A Delsarte–Yudin test of a Reed–Solomon code of length 5 and dimension 4 over GF(4) as a ground state of 1/(r² + 2) on S¹⁴

N = 256 classical particles lie on the unit sphere in ℝ¹⁵, and r is the chord between two. The energy E sums 1/(r² + 2) over all 32640 pairs, and E₀ is its minimum. The candidate is the values of all polynomials of degree below 4 over GF(4) at 4 fixed points, followed by the coefficient of degree 3, with each symbol replaced by a vertex of a regular tetrahedron centred at 0 and the whole vector normalized.

Bounds are rounded outwards (lower ones down, upper ones up). Unlike other decimals, differences from a bound (also as percentages) use its printed value, and shares of the slack are rounded so that they add up.

Words that differ in w places have the inner product 1 − (4/15)w. Any 4 symbols determine a word, so inclusion–exclusion counts its partners as 30 at w = 2, 60 at w = 3, 105 at w = 4, 60 at w = 5.

With t = x·y = 1 − r²/2, a pair has f(t) = 1/(4 − 2t). The zonal polynomials of S¹⁴ are P₁ = t, P₂ = (15t² − 1)/14, P₃ = (17t³ − 3t)/14, P₄ = (323t⁴ − 102t² + 3)/224, P₅ = (399t⁵ − 190t³ + 15t)/224, P₆ = (3059t⁶ − 1995t⁴ + 285t² − 5)/1344, … Decimals are calculated from unrounded values, and then rounded.
t | partners n | f | P₂ | P₃ | P₄ | P₅
−1/3 | 60 | 3/14 | 1/21 | 5/189 | −11/567 | 1/567
−1/15 | 105 | 15/62 | −1/15 | 47/3375 | 577/50625 | −1067/253125
1/5 | 60 | 5/18 | −1/35 | −29/875 | −11/4375 | 157/21875
7/15 | 30 | 15/46 | 17/105 | 79/3375 | −6161/354375 | −3931/253125
So E/N = ½ Σ n f = 1937795/59892. The candidate's structure factors S_k = 1 + Σ n P_k are S₁ = 0, S₂ = 0, S₃ = 4352/1575, S₄ = 1216/3375, S₅ = 74176/118125, S₆ = 1.0026, so it's a 2-design. Any configuration's S_k are sums of squares, and for h = Σ c_k P_k,
2E/N = 256c₀ − h(1) + Σ n (f − h) + Σ_(k≥1) c_k S_k.
A bound needs h ≤ f and c₁, c₂, … ≥ 0.

Interpolating f at its own −1/3, −1/3, −1/15, −1/15, 1/5, 1/5, 7/15, 7/15 gives Newton coefficients 3/14, 9/98, 135/3038, 2025/94178, 1125/94178, 625/94178, 9375/2166094, 0.002822652, and h = 0.2543631 + 0.1309145 P₁ + 0.06336989 P₂ + 0.02924102 P₃ + 0.01269754 P₄ + 0.005613172 P₅ + 0.001818899 P₆ + 0.0009425205 P₇. It proves E₀/N ≥ 32.3089, and misses the candidate by (c₃S₃ + c₄S₄ + c₅S₅ + c₆S₆ + c₇S₇)/2 ≈ 0.046.

In an ideal 5-design, the 255 partners would have Σt = −1, Σt² = 241/15, Σt³ = −1, Σt⁴ = 171/85, Σt⁵ = −1. Gauss quadrature puts them at the roots of 2057t³ + 1785t² − 153t − 105, that is at −0.8867, −0.2306, 0.2496, with weights 1.89, 130.15, 122.96. Let h touch f nearby. The divided differences of f at −4/5, −4/5, −1/4, −1/4, 1/4, 1/4 are
order 0: 5/28, 5/28, 2/9, 2/9, 2/7, 2/7
order 1: 25/392, 5/63, 8/81, 8/63, 8/49
order 2: 25/882, 20/567, 32/567, 32/441
order 3: 50/3969, 80/3969, 128/3969
order 4: 200/27783, 320/27783
order 5: 800/194481
Newton's products expand as
t + 4/5 = 4/5 + P₁
(t + 4/5)² = 53/75 + (8/5) P₁ + (14/15) P₂
(t + 4/5)²(t + 1/4) = 17/60 + (517/425) P₁ + (259/150) P₂ + (14/17) P₃
(t + 4/5)²(t + 1/4)² = 15497/102000 + (336/425) P₁ + (96733/57000) P₂ + (147/85) P₃ + (224/323) P₄
(t + 4/5)²(t + 1/4)²(t − 1/4) = 6007/408000 + (19889/129200) P₁ + (133763/228000) P₂ + (12211/10200) P₃ + (2072/1615) P₄ + (32/57) P₅
So h = 0.2543457 + 0.130776 P₁ + 0.06283686 P₂ + 0.02774846 P₃ + (10240/997101) P₄ + 0.00230934 P₅. The slack f − h = (800/194481)(t + 4/5)²(t + 1/4)²(t − 1/4)²/(2 − t) is nonnegative on [−1, 1). Hence E₀/N ≥ (256c₀ − h(1))/2 ≈ (256 × 0.2543457 − 9379/19208)/2, and
32.3121 ≤ E₀/N ≤ 32.3549.

These bounds differ by 0.0428, which is 56% of the 0.0766 saved over random positions. Of the slack, 0.1% comes from t = −1/3, 0.4% from t = −1/15, 0.1% from t = 1/5, 3.7% from t = 7/15, 89.7% from S₃, 4.3% from S₄ and 1.7% from S₅. The candidate is not a ground state: numerical descent reaches a verified E/N ≤ 32.3137, which is below the candidate's E/N by 0.0411, or 96% of the gap. So 32.3121 ≤ E₀/N ≤ 32.3137.

Lower degrees give 31.81 (degree 1, contacts at −0.004), 32.15 (degree 2, contacts at −1, 0.059), 32.306 (degree 3, contacts at −0.281, 0.223) and 32.311 (degree 4, contacts at −1, −0.238, 0.247).